A sum of squares for a Heisenberg magnet on a graph of five sites and five bonds

Site i has spin sᵢ and spin vector Sᵢ (ħ = 1). Enclose the lowest eigenvalue E₀ of
  (a) H = 3S₁·S₂ + 3S₁·S₃ + 4S₂·S₄ + 4S₃·S₄ + 4S₄·S₅, with all spins 1/2
  (b) H = S₁·S₂ + 3S₁·S₃ + S₂·S₄ + S₃·S₄ + 2S₄·S₅, with all spins 1/2

Bounds are rounded outwards (lower ones down, upper ones up). Percentages come from the rounded numbers as printed.

(a) The aim is to write the energy as a constant plus squares A†A, whose means cannot be negative. Write [i j] for 4Sᵢ·Sⱼ. For spins ½, [i j]² = 3 − 2[i j] and [i j][j k] + [j k][i j] = 2[i k]. H is unchanged by the site permutation (2 3). Average the ground state over the group that this generates, and write ≃ between operators that then have equal means. Let K = 4H ≃ 6[1 2] + 8[2 4] + 4[4 5], and take
  A₁ = 5 − 5[1 5] − 5[2 5] − 5[3 5] − [4 5]
    A₁² = 253 − 100[1 5] − 100[2 5] − 100[3 5] − 12[4 5] + 50[1 2] + 50[1 3] + 10[1 4] + 50[2 3] + 10[2 4] + 10[3 4] ≃ 253 − 100[1 5] − 200[2 5] − 12[4 5] + 100[1 2] + 10[1 4] + 50[2 3] + 20[2 4]
  A₂ = 4 + [1 4] + [2 4] + [3 4] + [4 5]
    A₂² = 28 + 6[1 4] + 6[2 4] + 6[3 4] + 6[4 5] + 2[1 2] + 2[1 3] + 2[1 5] + 2[2 3] + 2[2 5] + 2[3 5] ≃ 28 + 6[1 4] + 12[2 4] + 6[4 5] + 4[1 2] + 2[1 5] + 2[2 3] + 4[2 5]
  A₃ = 3[1 4] + [2 4] + [3 4]
    A₃² = 33 − 18[1 4] + 6[1 2] + 6[1 3] − 2[2 4] + 2[2 3] − 2[3 4] ≃ 33 − 18[1 4] + 12[1 2] − 4[2 4] + 2[2 3]
Let W = A₁² + 50A₂² + 11A₃², and compare it with the energy term by term:
operator | coefficient in W | in 72K
[1 2] | 100 + 50·4 + 11·12 = 432 | 432
[2 4] | 20 + 50·12 + 11·(−4) = 576 | 576
[4 5] | −12 + 50·6 = 288 | 288
[1 5] | −100 + 50·2 = 0 | 0
[2 5] | −200 + 50·4 = 0 | 0
[1 4] | 10 + 50·6 + 11·(−18) = 112 | 0
[2 3] | 50 + 50·2 + 11·2 = 172 | 0
1 | 253 + 50·28 + 11·33 = 2016 | 0
So 72K ≃ W − 2016 − 112[1 4] − 172[2 3]. As ⟨W⟩ ≥ 0 and each bracket is −3 or 1, 4E₀ ≥ (−2016 − 112 − 172)/72 = −575/18 ≥ −31.9445.

For an upper bound, take −4a + 5b − 2c + d, where a = (1,2)(4,5), b = (1,3)(2,4), c = (1,5)(2,3), d = (1,4)(3,5) are products of singlets (↑↓ − ↓↑)/√2, with the free spin up. Between two of them, Sᵢ·Sⱼ is −3/4 or 3/4 times the overlap if their bonds link i to j in an odd or even number of steps, and otherwise 0. So
  ⟨a|H|a⟩ = (3/4)(−3 − 4) = −21/4
  ⟨a|b⟩ = −1/4, ⟨a|H|b⟩ = (−3/16)(−3 − 3 − 4 − 4 − 4) = 27/8
  ⟨a|c⟩ = −1/4, ⟨a|H|c⟩ = (−3/16)(−3 + 3 − 4 + 4 − 4) = 3/4
  ⟨a|d⟩ = 1/4, ⟨a|H|d⟩ = (3/16)(−3 − 3 + 4 + 4 − 4) = −3/8
  ⟨b|H|b⟩ = (3/4)(−3 − 4) = −21/4
  ⟨b|c⟩ = 1/4, ⟨b|H|c⟩ = (3/16)(3 − 3 − 4 + 4 + 4) = 3/4
  ⟨b|d⟩ = −1/4, ⟨b|H|d⟩ = (−3/16)(3 − 3 − 4 + 4 − 4) = 3/4
  ⟨c|H|c⟩ = (3/4)(0) = 0
  ⟨c|d⟩ = −1/4, ⟨c|H|d⟩ = (−3/16)(−3 + 3 + 4 − 4 + 4) = −3/4
  ⟨d|H|d⟩ = (3/4)(0) = 0
and ⟨H⟩ = [16·(−21/4) − 40·(27/8) + 16·(3/4) − 8·(−3/8) + 25·(−21/4) − 20·(3/4) + 10·(3/4) − 4·(−3/4)]/[16 − 40·(−1/4) + 16·(−1/4) − 8·(1/4) + 25 − 20·(1/4) + 10·(−1/4) + 4 − 4·(−1/4) + 1] = −453/58 ≤ −7.8103.

Hence −7.9862 ≤ E₀ ≤ −7.8103, a gap of 2.3% of the trial energy's depth below the spectrum's mean (at 0). Numerically (uncertified) E₀ ≈ −7.8226, so the lower bound has 93% of the slack.

(b) Let K = 4H = [1 2] + 3[1 3] + [2 4] + [3 4] + 2[4 5], and take
  A₁ = 9 + [1 2] + 3[1 3]
    A₁² = 111 + 16[1 2] + 36[1 3] + 6[2 3]
  A₂ = 7 + [2 4] + [3 4] + 2[4 5]
    A₂² = 67 + 12[2 4] + 12[3 4] + 20[4 5] + 2[2 3] + 4[2 5] + 4[3 5]
  A₃ = 2[1 2] + 3[2 3]
    A₃² = 39 − 8[1 2] + 12[1 3] − 18[2 3]
Let W = 9A₁² + 10A₂² + 3A₃²:
operator | in W | in 120K
[1 2] | 9·16 + 3·(−8) = 120 | 120
[1 3] | 9·36 + 3·12 = 360 | 360
[2 4] | 10·12 = 120 | 120
[3 4] | 10·12 = 120 | 120
[4 5] | 10·20 = 200 | 240
[2 3] | 9·6 + 10·2 + 3·(−18) = 20 | 0
[2 5] | 10·4 = 40 | 0
[3 5] | 10·4 = 40 | 0
1 | 9·111 + 10·67 + 3·39 = 1786 | 0
So 120K = W − 1786 + 40[4 5] − 20[2 3] − 40[2 5] − 40[3 5]. Thus 4E₀ ≥ (−1786 − 120 − 20 − 40 − 40)/120 = −1003/60 ≥ −16.7167.

For an upper bound, take 5a − 2b − c, where a = (1,3)(4,5), b = (1,2)(3,4), c = (1,5)(2,3). So
  ⟨a|H|a⟩ = (3/4)(−3 − 2) = −15/4
  ⟨a|b⟩ = −1/4, ⟨a|H|b⟩ = (−3/16)(−1 − 3 − 1 − 1 − 2) = 3/2
  ⟨a|c⟩ = 1/4, ⟨a|H|c⟩ = (3/16)(1 − 3 + 1 − 1 − 2) = −3/4
  ⟨b|H|b⟩ = (3/4)(−1 − 1) = −3/2
  ⟨b|c⟩ = −1/4, ⟨b|H|c⟩ = (−3/16)(−1 + 3 + 1 − 1 + 2) = −3/4
  ⟨c|H|c⟩ = (3/4)(0) = 0
and ⟨H⟩ = [25·(−15/4) − 20·(3/2) − 10·(−3/4) + 4·(−3/2) + 4·(−3/4)]/[25 − 20·(−1/4) − 10·(1/4) + 4 + 4·(−1/4) + 1] = −167/42 ≤ −3.9761.

Hence −4.1792 ≤ E₀ ≤ −3.9761, a gap of 5.1% of the trial energy's depth below the spectrum's mean (at 0). Numerically E₀ ≈ −4.0186, so the lower bound has 79% of the slack.